Frustrating spins 1/2 and 5/2 on a 6-site fragment of the face-centred cubic lattice

Site 1 has spin s = 5/2; sites 2…6 have spin s = 1/2. H = Σ J Sᵢ·Sⱼ over 7 bonds:
J = 2 on 1–5
J = 1 on 2–3, 3–4, 3–5, 4–6, 5–6
J = x on 1–6
As x rises from 0, bound the first point x* at which the ground state's total spin changes.

Bounds are rounded outwards (lower ones down, upper ones up), and the intercepts and slopes of the states' lines are rounded up.

Write H = A + xB. For x ≤ 0, Lieb–Mattis applies to the sublattices {1,3,6} and {2,4,5}, of spins 5/2 + 2×1/2 = 7/2 and 3×1/2 = 3/2, so S = 2. Let E be the lowest energy with S = 2, and F that of the other 5 sectors. Certified diagonalization (<0.1 s) gives, at x = 0:
S | multiplets | energy ≥ | slope ⟨B⟩ ≤
0 | 1 | −2.251 | −1.749
1 | 5 | −4.269 | −1.556
2 | 10 | −5.299 | 0.796
3 | 10 | −4.738 | 1.099
4 | 5 | −3.183 | 1.236
5 | 1 | 3.749 | 1.251

Split B into solvable pieces:
  S₁·S₆ ≥ −(1/2)×(5/2 + 1) = −1.75
So B ≥ −1.75. By Weyl, F ≥ −4.738 − 1.75x while E's state at x = 0 gives E ≤ −5.298 + 0.796x, so x* ≥ 0.56/2.546 ≥ 0.219.

E and F are concave, so they lie above their chords and below their states' lines ⟨A⟩ + x⟨B⟩. The spin holds while one of E's lines is under F's chords, and has changed once one of F's lines is under E's chords.
x = 2: E ≥ −7.871 with line −4.407 − 1.731x, and F ≥ −7.718 (S = 1) with line −4.223 − 1.746x.
  −5.298 + 0.796x minus F's chord is −0.56 at 0 and 4.012 at 2, so x* ≥ 2×0.56/4.572 ≥ 0.24.
x = 1: E ≥ −6.161 with line −4.499 − 1.66x, and F ≥ −5.974 (S = 1) with line −4.233 − 1.74x.
  −5.298 + 0.796x minus F's chord is −0.56 at 0 and 1.472 at 1, so x* ≥ 1×0.56/2.032 ≥ 0.27.
x = 0.5: E ≥ −5.393 with line −4.763 − 1.258x, and F ≥ −5.107 (S = 1) with line −4.244 − 1.723x.
  [0, 0.5] is safe: at worst, where two of E's lines meet at 0.535/2.054, −5.090 < −4.931.
  [0.5, 1] is safe: at worst, at 1, −6.159 < −5.974.
  [1, 2] is safe: at worst, at 2, −7.869 < −7.718.

So S = 2 for every x up to 2, and x* is larger, if it exists. Classical spins start to cant near 0.235. Further diagonalization finds a ground state with S = 2 at x = 3, 5 and 10.